A particle in a wavy disc with the harmonic 6

A hard wall follows (ρ cos t, ρ sin t), with ρ = 1 + 0.05 cos 6t. Bound the lowest eigenvalue λ of the continuum −∇² inside.

Bounds, including those on the sums u and v, are rounded outwards (lower ones down, upper ones up). Percentages come from the printed bounds.

The area is 1.00125π, so Faber–Krahn gives λ ≥ 5.775. In polar coordinates, these two sums solve −∇²ψ = k²ψ exactly, for k = 2.41 and 2.43:

u = J₀(2.41r) + 18 J₆(2.41r) cos 6θ − 560000 J₁₂(2.41r) cos 12θ + 4.6×10¹¹ J₁₈(2.41r) cos 18θ
v = J₀(2.43r) + 18 J₆(2.43r) cos 6θ − 510000 J₁₂(2.43r) cos 12θ + 4.0×10¹¹ J₁₈(2.43r) cos 18θ

Along the part of the wall that symmetry doesn't repeat, with each term rounded to four decimals and left out if that gives zero:

t | r | u on the wall | v on the wall
0° | 1.050 | −0.0634 + 0.0813 − 0.0174 + 0.0046 = 0.0051 | −0.0736 + 0.0851 − 0.0175 + 0.0046 = −0.0014
5° | 1.043 | −0.0555 + 0.0680 − 0.0081 = 0.0044 | −0.0657 + 0.0712 − 0.0081 = −0.0026
10° | 1.025 | −0.0335 + 0.0356 + 0.0065 − 0.0030 = 0.0056 | −0.0438 + 0.0372 + 0.0066 − 0.0030 = −0.0030
15° | 1.000 | −0.0027 + 0.0098 = 0.0071 | −0.0130 + 0.0098 = −0.0032
20° | 0.975 | 0.0289 − 0.0269 + 0.0036 + 0.0012 = 0.0068 | 0.0186 − 0.0282 + 0.0036 + 0.0012 = −0.0048
25° | 0.957 | 0.0525 − 0.0419 − 0.0029 = 0.0077 | 0.0422 − 0.0439 − 0.0029 = −0.0046
30° | 0.950 | 0.0612 − 0.0466 − 0.0054 − 0.0008 = 0.0084 | 0.0510 − 0.0488 − 0.0054 − 0.0008 = −0.0040

A fine grid with a bound on the second derivative proves u ≥ 0.0043 and v ≤ −0.0013 on the whole wall. As v(0) = 1, a nodal domain of v lies inside, so λ ≤ 2.43² = 5.9049. If u were negative somewhere inside, that nodal domain would have the level 2.41², and so by Faber–Krahn an area of at least 0.9957π. For r ≤ 0.1, |Jₘ(x)| ≤ (x/2)ᵐ/m! gives u ≥ J₀(0.241) − 0.001 > 0. The remaining area 0.99125π is too small. So u is positive, and by Barta λ ≥ 2.41² = 5.8081. Linear programs for the coefficients, which must leave a margin for the gaps in the grid, give:

highest order | lower | upper | gap/upper | time
0 | 5.24 | 6.41 | 18% | 0.2 s
6 | 5.78 | 5.96 | 3.0% | 0.2 s
12 | 5.849 | 5.892 | 0.73% | 0.3 s
24 | 5.8685 | 5.8725 | 0.068% | 0.4 s

The best lower bound, 5.8685, beats Faber–Krahn by 1.6%.